Weighted clusters for the spin-1/2 XXZ model on a modulated square lattice, J = (0.8, 0.3, 1), Δ = −0.25

Spins 1/2 sit on an infinite square lattice with a periodic pattern of couplings. Its 2D cell has eight sites (A1 to A4, B, C1, C2, D), and B(−1,0) is B shifted by (−1,0) cells. Each cell's 16 bonds form three symmetry classes:
class 1, J₁ = 0.8: A1–B, A2–B, A3–B, A4–B(−1,0) (making four-arm stars)
class 2, J₂ = 0.3: A1–C1, A1–C2(0,1), A2–C1, A2–C2, A3–C1(1,0), A3–C2, A4–C1, A4–C2(−1,1) (making a connected net)
class 3, J₃ = 1: A1–D, A2–D(0,−1), A3–D(1,−1), A4–D (making four-arm stars)
H = Σ J (SˣᵢSˣⱼ + SʸᵢSʸⱼ + Δ SᶻᵢSᶻⱼ) counts each bond once, with Δ = −0.25 and ħ = 1. Bound the ground-state energy per site, e.

Bounds are rounded outwards (lower ones down, upper ones up), and the levels in the term-by-term sum down. Unless stated otherwise, gaps and percentages come from the printed numbers.

Let t₁, t₂, t₃ be the means of ⟨SˣSˣ + SʸSʸ⟩ over each class and z₁, z₂, z₃ those of ⟨SᶻSᶻ⟩ over each class. Then e = 0.4 t₁ + 0.3 t₂ + 0.5 t₃ − 0.1 z₁ − 0.075 z₂ − 0.125 z₃. One bond splits by its total Sᶻ, with levels −0.35, 0.45, −0.05 in class 1; −0.13125, 0.16875, −0.01875 in class 2; −0.4375, 0.5625, −0.0625 in class 3. Term by term, e ≥ −(1/2) × 0.35 − 0.1313 − (1/2) × 0.4375 > −0.5251.

Any state bounds e from above. These repeat a unit along the given cell vectors, perhaps with commuting or disjoint gates on top, so that interval arithmetic can evaluate them on the infinite lattice.
optimized unit | repeated by | e ≤
eight unentangled spins | (1,0) (0,1) | −0.3 + 10⁻⁶
eight spins with 16 commuting gates exp(−iθSᶻSᶻ), one a bond, in local axes | (1,0) (0,1) | −0.3155
one 16-site cluster | (1,1) (1,−1) | −0.3137
one 16-site cluster joined by three 4-site gates | (1,1) (1,−1) | −0.3173

For Anderson's cluster bound, spread one cell's total couplings, 3.2 for t₁, 2.4 for t₂, 4 for t₃, −0.8 for z₁, −0.6 for z₂ and −1 for z₃, over the matching terms in a cluster, to make an operator W. Averaged over its symmetry copies, ⟨W⟩ = 8e in the ground state, so e ≥ λ/8 for its lowest eigenvalue λ. The weights can be tuned, and other terms added with weights that cancel over equivalent places, since neither changes that average. These are six of 50 clusters tried with tuned weights, each the best trade-off of bound and simplicity in its size range, except V, picked as a weaker contrast:
I, a class-2 bond with four of its six neighbours: A1, C1, A4, D, B, C2(0,1)
II, A1 with its four neighbours and three further sites: A1, B, D, A3, C1, C2(0,1), A4, A2(0,1)
III, A1 with its four neighbours and five further sites: A1, B, D, A3(−1,1), C1, C2(0,1), A2, A4(1,0), A4, A2(0,1)
IV, A1 with its four neighbours and seven further sites: A1, B, D, A3(−1,1), A3, C1, C2(0,1), A2, A4(1,0), A4, A2(0,1), B(−1,1)
V, D with its four neighbours and seven further sites: D, A1, A3(−1,1), A4, A2(0,1), C1, C2(0,1), B(−1,1), C1(0,1), C2(−1,1), B(−1,0), B(0,1)
VI, a class-3 bond with its six neighbours and six further sites: A1, D, A3(−1,1), B, A3, A4, A2(0,1), C1, C2(0,1), B(−1,1), A2, A4(1,0), C1(0,1), C2(−1,1)

The table has certified lower bounds on e, with the number of free weights in brackets. The gap is from a row's best bound to the best trial state's energy, relative to that energy's magnitude, 0.3173.
cluster | sites | bonds by class | equal weights | tuned weights | added pair terms | added four-site terms | gap | seconds
I | 6 | 1+3+2 | −0.3658 | −0.3535 (6) | −0.3530 (10) | −0.3529 (32) | 11% | 0.2
II | 8 | 2+4+3 | −0.3553 | −0.3422 (6) | none free | −0.3421 (9) | 7.8% | 0.5
III | 10 | 3+6+4 | −0.3404 | −0.3341 (10) | −0.3331 (16) | not run | 5.0% | 1
IV | 12 | 5+6+4 | −0.3377 | −0.3306 (14) | −0.3290 (32) | not run | 3.7% | 4
V | 12 | 3+8+4 | −0.3412 | −0.3371 (12) | −0.3358 (44) | not run | 5.8% | 3
VI | 14 | 5+10+4 | −0.3330 | −0.3286 (18) | −0.3269 (50) | not run | 3.0% | 30
On VI, tuned weights close 28% of the gap from −0.3330 and added pair terms 11%. The 10 sites of III beat the 12 of V by 0.0027.

Number the sites of III from 1 to 10. Each row's terms share its weight evenly.
for | terms | equal weight | mean in a ground state of that W | tuned weight
t₁ | 1–2 | 16/15 | −0.282 | 2.3
t₁ | 2–7, 2–8 | 32/15 | −0.319 | 0.9
t₂ | 1–5, 1–6 | 0.8 | −0.277 | 2.6
t₂ | 5–7, 6–8 | 0.8 | −0.298 | 0
t₂ | 5–9, 6–10 | 0.8 | −0.299 | −0.2
t₃ | 1–3 | 1 | −0.268 | 3.3
t₃ | 3–4 | 1 | −0.316 | 0.2
t₃ | 3–9, 3–10 | 2 | −0.298 | 0.5
z₁ | 1–2 | −4/15 | −0.049 | −1
z₁ | 2–7, 2–8 | −8/15 | −0.077 | 0.2
z₂ | 1–5, 1–6 | −0.2 | −0.036 | −1.1
z₂ | 5–7, 6–8 | −0.2 | −0.061 | 0.2
z₂ | 5–9, 6–10 | −0.2 | −0.060 | 0.3
z₃ | 1–3 | −0.25 | −0.037 | −2.2
z₃ | 3–4 | −0.25 | −0.068 | 0.4
z₃ | 3–9, 3–10 | −0.5 | −0.056 | 0.8
Equal weights let t₃ be −0.316 on 3–4 but −0.268 on the equivalent 1–3. Tuning gives these two terms the weights 0.20 and 3.3, and both means become −0.289 in a mixture of the tuned W's lowest states. For total Sᶻ = 0, 1, 2, 3, 4, W's lowest levels are −2.6732, −2.6721, −2.5867, −2.3113, −1.7331, and no other sector goes below the least of them. With these rounded weights, interval Cholesky factorization proves W ≥ −2.6733, so e ≥ −0.3342. The table's −0.3341 comes from a separate certificate, with the weights tuned to seven decimals.

That optimum still tells apart operators that the lattice makes equivalent. Added terms equalize the sets (a), (b) and (c) in turn, each the best of up to four tried, using three of the six further free weights.
set | added terms | mean just before its turn | weight
(a) | SˣSˣ + SʸSʸ on 1–9, 1–10 | 0.258 | −0.94
(a) | SˣSˣ + SʸSʸ on 4–9, 4–10 | 0.278 | 0.94
(b) | SˣSˣ + SʸSʸ on 1–4 | 0.265 | −0.24
(b) | SˣSˣ + SʸSʸ on 9–10 | 0.278 | 0.24
(c) | Sᶻ₁Sᶻ₉, Sᶻ₁Sᶻ₁₀ | −0.019 | −0.35
(c) | Sᶻ₄Sᶻ₉, Sᶻ₄Sᶻ₁₀ | −0.014 | 0.35
The 16 earlier weights are now 2.72, 0.48, 2.9, −0.34, −0.16, 1.19, 1.26, 1.55, −1.36, 0.56, −1.37, 0.57, 0.2, 0.5, −0.86, −0.64. With this rounding, W ≥ −2.6656, so e ≥ −0.3332, a gain of 0.001. With unrounded weights, the three steps bring 63.5%, 15.4% and 21.1% of the gain. The table's −0.3331 comes from a separate certificate, with all 16 free weights tuned to seven decimals.

The best lower bound is the table's entry for VI with added pair terms, whose certificate isn't printed. So −0.3269 ≤ e ≤ −0.3173, which is 0.0173 to 0.0269 below the unentangled state's −0.3. Quantum Monte Carlo on 800 sites at temperature 1/40 gives an uncertified −0.3195 ± 0.0001, 77% of the way from the lower bound to the upper.
uncertified mean | optimum of cluster VI | best trial state | difference × coefficient in e
t₁ | −0.2813 | −0.2727 | 0.0034
t₂ | −0.2789 | −0.2590 | 0.0060
t₃ | −0.2857 | −0.2818 | 0.0020
z₁ | −0.0394 | −0.0370 | −0.0002
z₂ | −0.0343 | −0.0178 | −0.0012
z₃ | −0.0450 | −0.0420 | −0.0004
The last column adds up to 0.0096, which is cluster VI's gap.

Retuning cluster IV, without added terms, at other values of Δ gives these bounds, beside some of its uncertified means:
Δ | e ≥ | z₁ | z₂ | z₃
−0.85 | −0.3046 | −0.03 | −0.03 | −0.03
−0.65 | −0.3119 | −0.03 | −0.03 | −0.03
−0.45 | −0.3206 | −0.04 | −0.03 | −0.04
−0.05 | −0.3419 | −0.05 | −0.04 | −0.05
0.15 | −0.3546 | −0.06 | −0.05 | −0.06
0.55 | −0.3848 | −0.07 | −0.06 | −0.08
Used as a trial state at another Δ, the original ground state has energy e + (0.4 z₁ + 0.3 z₂ + 0.5 z₃)(Δ + 0.25), which can't be below that row's bound. Since e ≤ −0.3173, Δ = 0.55 gives 0.4 z₁ + 0.3 z₂ + 0.5 z₃ ≥ (−0.3848 + 0.3173)/0.8 ≥ −0.085 and Δ = −0.85 gives 0.4 z₁ + 0.3 z₂ + 0.5 z₃ ≤ (−0.3046 + 0.3173)/(−0.6) ≤ −0.021.